Quantum Max Cut on the Frucht graph, with weights

On 12 qubits, hᵢⱼ = (1 − SWAPᵢⱼ)/2 projects on a singlet. Bound the top eigenvalue λ of Σ w hᵢⱼ over the 18 edges:
w = 3 on 4–10, 6–11, 11–12
w = 2 on 1–8, 2–3, 3–4, 5–6, 7–11, 8–12, 9–10, 9–12
w = 1 on 1–2, 1–7, 2–8, 3–9, 4–5, 5–10, 6–7

Bounds are rounded outwards (lower ones down, upper ones up). Percentages come from the printed bounds, and the share of λ that the matching achieves is rounded down.

Any state's score bounds λ from below. A maximum cut, {1,3,6,7,10,12} | {2,4,5,8,9,11}, misses 1–7, 2–8, 4–5, 6–7, and scores 28/2 as a product state. Singlets on the matching 1–8, 2–3, 4–10, 5–6, 7–11, 9–12 leave 1/4 on the other edges, and score 13 + 19/4 = 17.75.

From above, a star of d edges has Σh ≤ (d+1)/2, so the positive parts of 2⟨h⟩ − 1 form a fractional matching. Its dual, yᵢ + yⱼ ≥ w with y = 3 on {10}, 2 on {3,11,12} and 1 on {1,5,6,8} (0 elsewhere), gives λ ≤ (32 + 13)/2 = 22.5.

Squares of Hermitian operators are nonnegative, and expand by h² = h and {hᵢⱼ, hᵢₖ} = (hᵢⱼ + hᵢₖ − hⱼₖ)/2.
  (3 − 2(h₁,₇ + h₁,₈))² = 9 − 6(h₁,₇ + h₁,₈) − 2h₇,₈, weight 54
  (8 − 5(h₂,₃ + h₃,₄) − 2h₃,₉)² = 64 − 37.5(h₂,₃ + h₃,₄) − 18h₃,₉ − 12.5h₂,₄ − 5(h₂,₉ + h₄,₉), weight 17
  (4 − 3h₅,₆ − 2h₆,₁₁)² = 16 − 12h₅,₆ − 9h₆,₁₁ − 3h₅,₁₁, weight 54
  (3 − 2(h₄,₁₀ + h₉,₁₀))² = 9 − 6(h₄,₁₀ + h₉,₁₀) − 2h₄,₉, weight 108
  (6 − 2h₆,₁₁ − 4h₇,₁₁ − 3h₁₁,₁₂)² = 36 − 13h₆,₁₁ − 22h₇,₁₁ − 18h₁₁,₁₂ − 4h₆,₇ − 3h₆,₁₂ − 6h₇,₁₂, weight 18
  (2 − (h₈,₁₂ + h₉,₁₂ + h₁₁,₁₂))² = 4 − 2(h₈,₁₂ + h₉,₁₂ + h₁₁,₁₂) − 0.5(h₈,₉ + h₈,₁₁ + h₉,₁₁), weight 324
  (3 − 2(h₁,₂ + h₁,₈ + h₂,₈))² = 9 − 6(h₁,₂ + h₁,₈ + h₂,₈), weight 54
  (3 − 2(h₄,₅ + h₄,₁₀ + h₅,₁₀))² = 9 − 6(h₄,₅ + h₄,₁₀ + h₅,₁₀), weight 54
  (3 − 2(h₆,₇ + h₆,₁₁ + h₇,₁₁))² = 9 − 6(h₆,₇ + h₆,₁₁ + h₇,₁₁), weight 42
The weighted sum is ≥ 0, with constant 54×9 + 17×64 + 54×16 + 108×9 + 18×36 + 324×4 + 54×9 + 54×9 + 42×9 = 6704. Dropping non-edges, each coefficient of −h should reach 324w:
  1–2: 54×6 = 324
  1–7: 54×6 = 324
  1–8: 2×54×6 = 648
  2–3: 17×37.5 = 637.5, short by 10.5
  2–8: 54×6 = 324
  3–4: 17×37.5 = 637.5, short by 10.5
  3–9: 17×18 = 306, short by 18
  4–5: 54×6 = 324
  4–10: 108×6 + 54×6 = 972
  5–6: 54×12 = 648
  5–10: 54×6 = 324
  6–7: 18×4 + 42×6 = 324
  6–11: 54×9 + 18×13 + 42×6 = 972
  7–11: 18×22 + 42×6 = 648
  8–12: 324×2 = 648
  9–10: 108×6 = 648
  9–12: 324×2 = 648
  11–12: 18×18 + 324×2 = 972
Since h ≤ 1, λ ≤ (6704 + 39)/324 < 20.8118.

Diagonalization certifies 19.3152 ≤ λ ≤ 19.3153. Measured from the lower end, the stars are 16% off and these squares 7.7%. At level k of a hierarchy, a semidefinite program finds the best sum of squares of degree-k polynomials in Paulis or swaps:
  Pauli level 1 (66 moments): λ ≤ 26.5555, 37% off
  swap level 1 (1551 moments, 1 s): λ ≤ 19.6856, 1.9% off
  Pauli level 2 (1551 moments, 2 s): λ ≤ 19.3845, 0.36% off

Uncertified ⟨h⟩ at swap level 1 (in brackets, the top eigenstate): 0.42 (0.36) on 1–2, 0.54 (0.23) on 1–7, 0.75 (0.94) on 1–8, 0.78 (0.87) on 2–3, 0.31 (0.18) on 2–8, 0.62 (0.53) on 3–4, 0.50 (0.47) on 3–9, 0.37 (0.21) on 4–5, 0.77 (0.86) on 4–10, 0.85 (0.91) on 5–6, 0.30 (0.32) on 5–10, 0.20 (0.08) on 6–7, 0.58 (0.53) on 6–11, 0.64 (0.77) on 7–11, 0.58 (0.46) on 8–12, 0.66 (0.55) on 9–10, 0.67 (0.73) on 9–12, 0.63 (0.60) on 11–12. The relaxation puts 4.038 on the 10 pairs within {2,3,4,9,10}, where a total spin ≥ 1/2 allows (5 − 1)(5 + 3)/8 = 4. That constraint alone gives 19.6727, closing 3% of the gap. Summed before rounding, the relaxation puts 3.148 on 1–7, 1–8, 7–11, 8–12, 11–12 (unweighted), whose top eigenvalue is ≈ 3.118. That constraint alone gives 19.6818, closing 1% of the gap.

By the printed squares alone, the matching achieves 17.75/20.8118 ≥ 85.2% of λ.